Quenched free energy of a disordered frustrated Ising chain

Ising spins ± sit on an infinite chain. A step adds a spin, with weight x if it equals the last one, times y if it differs from the one before that. Steps are independently of type A with x = 4, B with x = 6 or C with x = 1, equally likely, and y = 3 throughout. Bound γ = lim ⟨ln Z⟩/N = −βf per step.

Bounds are rounded outwards (lower ones down, upper ones up), as are the least and greatest ratios below. Gaps come from the printed numbers.

The state is the last two spins, equal or not. From the old state (row) to the new (column), the transfer matrices are A = [4 3; 12 1], B = [6 3; 18 1] and C = [1 3; 3 1].

By Jensen, averaging Z itself bounds γ from above: (1/3)A + (1/3)B + (1/3)C = [11 9; 33 3]/3 has the characteristic polynomial 3λ² − 14λ − 88 and top eigenvalue (7 + √313)/3 ≈ 8.2306, so γ ≤ 2.1079. Multiplying each type's matrix by some c > 0 only adds ⟨ln c⟩ to γ, but can improve this annealed bound (Morita). Annealing shifts the types' frequencies to 0.352, 0.463 and 0.185, and c = (4, 3, 8) counters that. It gives [14 15; 42 5], with eigenvalue 35, and subtracting (1/3) ln 4 + (1/3) ln 3 + (1/3) ln 8 leaves γ ≤ 2.0339. Such weights on runs of 2 and 3 steps give 2.03209 and 2.031808. From below, ln Z is convex in the entries' logarithms, so each entry may be replaced by its geometric mean: [2.8845 3; 8.6535 1] has eigenvalue 7.1238, and γ ≥ 1.9634.

End the product of matrices with the column e = (2, 3), which doesn't change γ. A step M after the k steps W multiplies Z by a weighted mean of the ratios of WMe's components to We's, whatever came earlier. So the mean logarithms of the least and greatest ratio bound γ.
k = 0: Ae = (17, 27): 17/2 to 9; Be = (21, 39): 21/2 to 13; Ce = (11, 9): 3 to 11/2. So (1/3) ln(17/2) + (1/3) ln(21/2) + (1/3) ln 3 ≤ γ ≤ (1/3) ln 9 + (1/3) ln 13 + (1/3) ln(11/2), or 1.863 ≤ γ ≤ 2.156.
k = 1: AAe = (149, 231): 77/9 to 149/17; ABe = (201, 291): 97/9 to 201/17; ACe = (71, 141): 71/17 to 47/9; BAe = (183, 333): 111/13 to 61/7; BBe = (243, 417): 139/13 to 81/7; BCe = (93, 207): 31/7 to 69/13; CAe = (98, 78): 26/3 to 98/11; CBe = (138, 102): 34/3 to 138/11; CCe = (38, 42): 38/11 to 14/3. So 1.975 ≤ γ ≤ 2.093.
k = 2: AAAe = (1289, 2019): 8.651 to 673/77; AABe = (1677, 2703): 11.255 to 901/77; AACe = (707, 993): 331/77 to 707/149; ABAe = (1731, 2529): 577/67 to 843/97; ABBe = (2223, 3333): 741/67 to 1111/97; ABCe = (993, 1323): 441/97 to 331/67; ACAe = (626, 1254): 626/71 to 418/47; ACBe = (858, 1758): 858/71 to 586/47; ACCe = (278, 498): 166/47 to 278/71; BAAe = (1587, 2913): 529/61 to 971/111; BABe = (2079, 3909): 693/61 to 11.739; BACe = (849, 1419): 473/111 to 283/61; BBAe = (2097, 3627): 233/27 to 8.698; BBBe = (2709, 4791): 301/27 to 11.490; BBCe = (1179, 1881): 627/139 to 131/27; BCAe = (822, 1842): 274/31 to 614/69; BCBe = (1134, 2586): 378/31 to 862/69; BCCe = (354, 726): 242/69 to 118/31; CAAe = (842, 678): 421/49 to 113/13; CABe = (1074, 894): 537/49 to 149/13; CACe = (494, 354): 59/13 to 247/49; CBAe = (1182, 882): 197/23 to 147/17; CBBe = (1494, 1146): 249/23 to 191/17; CBCe = (714, 486): 81/17 to 119/23; CCAe = (332, 372): 166/19 to 62/7; CCBe = (444, 516): 222/19 to 86/7; CCCe = (164, 156): 26/7 to 82/19. The unrounded ratios give 2.006 ≤ γ ≤ 2.054.

Gaps are relative to the plain annealed bound's excess over the last row's midpoint, 0.0761.
k | sequences | γ ≥ | γ ≤ | gap | time
2 | 27 | 2.006 | 2.054 | 63% | <0.01 s
3 | 81 | 2.022 | 2.042 | 26% | <0.01 s
4 | 243 | 2.0276 | 2.0353 | 10% | <0.01 s
5 | 729 | 2.0303 | 2.0334 | 4.1% | <0.01 s
6 | 2,187 | 2.0310 | 2.0324 | 1.8% | 0.01 s
7 | 6,561 | 2.03152 | 2.03202 | 0.66% | 0.04 s
8 | 19,683 | 2.03164 | 2.03185 | 0.28% | 0.1 s
10 | 177,147 | 2.031735 | 2.031768 | 0.043% | 0.9 s

The periodic chain ABC = [123 249; 201 307] grows at 2.0415 per step, above γ. Long pure stretches, with eigenvalues (5 + 3√17)/2, (7 + √241)/2 and 4, give 1.9898, below γ.